A Delsarte–Yudin test of the axes through the 3-element subsets of 8 objects as a ground state of 1/r² on ℝP⁶

N = 56 undirected axes in ℝ⁷ act as classical particles. Two at an angle θ have the distance r = sin θ. The energy E sums 1/r² over all 1540 pairs, and E₀ is its minimum. The candidate is the axes through the vectors in ℝ⁸ with 3 entries 5 and 5 entries −3, normalized, in the hyperplane of zero sum.

Bounds are rounded outwards (lower ones down, upper ones up). Unlike other decimals, differences from a bound (also as percentages) use its printed value, and shares of the slack are rounded so that they add up.

Each has squared length 120. Moving j of the positive entries, in C(3, j) C(5, j) ways, lowers the dot product by 64j, so the inner product of the unit vectors is 1 − (8/15)j. For axes these inner products are squared.

With t = cos²θ, a pair has f(t) = 1/(1 − t). The zonal polynomials of ℝP⁶ are P₁ = (7t − 1)/6, P₂ = (33t² − 18t + 1)/16, P₃ = (143t³ − 143t² + 33t − 1)/32, P₄ = (4199t⁴ − 6188t³ + 2730t² − 364t + 7)/384, P₅ = (7429t⁵ − 14535t⁴ + 9690t³ − 2550t² + 225t − 3)/256, … Decimals are calculated from unrounded values, and then rounded.
t | partners n | f | P₁ | P₂ | P₃ | P₄ | P₅
1/225 | 30 | 225/224 | −109/675 | 971/16875 | −0.026755 | 0.014155 | −0.0080060
49/225 | 15 | 225/176 | 59/675 | −1429/16875 | 0.027549 | 0.0071269 | −0.015274
9/25 | 10 | 25/16 | 19/75 | −47/625 | −479/15625 | 35363/1171875 | 15441/9765625
So E/N = ½ Σ n f = 2500/77. The candidate's structure factors S_k = 1 + Σ n P_k are S₁ = 0, S₂ = 88/125, S₃ = 15392/50625, S₄ = 1.8333, S₅ = 0.54652, so it's a 1-design. Any configuration's S_k are sums of squares, and for h = Σ c_k P_k,
2E/N = 56c₀ − h(1) + Σ n (f − h) + Σ_(k≥1) c_k S_k.
A bound needs h ≤ f and c₁, c₂, … ≥ 0.

Interpolating f at its own 1/225, 1/225, 49/225, 49/225, 9/25, 9/25 gives Newton coefficients 225/224, 50625/50176, 1.28985, 1.64895, 2.57649, 4.02577, and h = 1.23894 + 2.01326 P₁ + 2.13282 P₂ + 1.50723 P₃ + 0.659767 P₄ + 0.138726 P₅. It proves E₀/N ≥ 30.844, and misses the candidate by (c₂S₂ + c₃S₃ + c₄S₄ + c₅S₅)/2 ≈ 1.62.

In an ideal 2-design, the 55 partners would have Σt = 7, Σt² = 5/3. Radau quadrature puts them at 0 and the root of 21t − 5, with weights 25.6, 29.4. The divided differences of f at 0, 5/21, 5/21 are
order 0: 1, 21/16, 21/16
order 1: 21/16, 441/256
order 2: 441/256
Newton's products expand as
t = 1/7 + (6/7) P₁
t(t − 5/21) = 2/147 + (142/539) P₁ + (16/33) P₂
So h = 155/128 + (2223/1408) P₁ + (147/176) P₂. The slack f − h = (441/256)t(t − 5/21)²/(1 − t) is nonnegative on [0, 1). Hence E₀/N ≥ (56c₀ − h(1))/2 = (56 × 155/128 − 29/8)/2, and
32.093 ≤ E₀/N ≤ 32.468.

These bounds differ by 0.375, which is 20% of the 1.91 saved over random positions. Of the slack, 1.7% comes from t = 1/225, 0.4% from t = 49/225, 19.3% from t = 9/25 and 78.6% from S₂. The candidate is not a ground state: numerical descent reaches a verified E/N ≤ 32.127, which is below the candidate's E/N by 0.341, or 91% of the gap. So 32.093 ≤ E₀/N ≤ 32.127.

Lower degrees give 31.51 (degree 1, contacts at 0.127).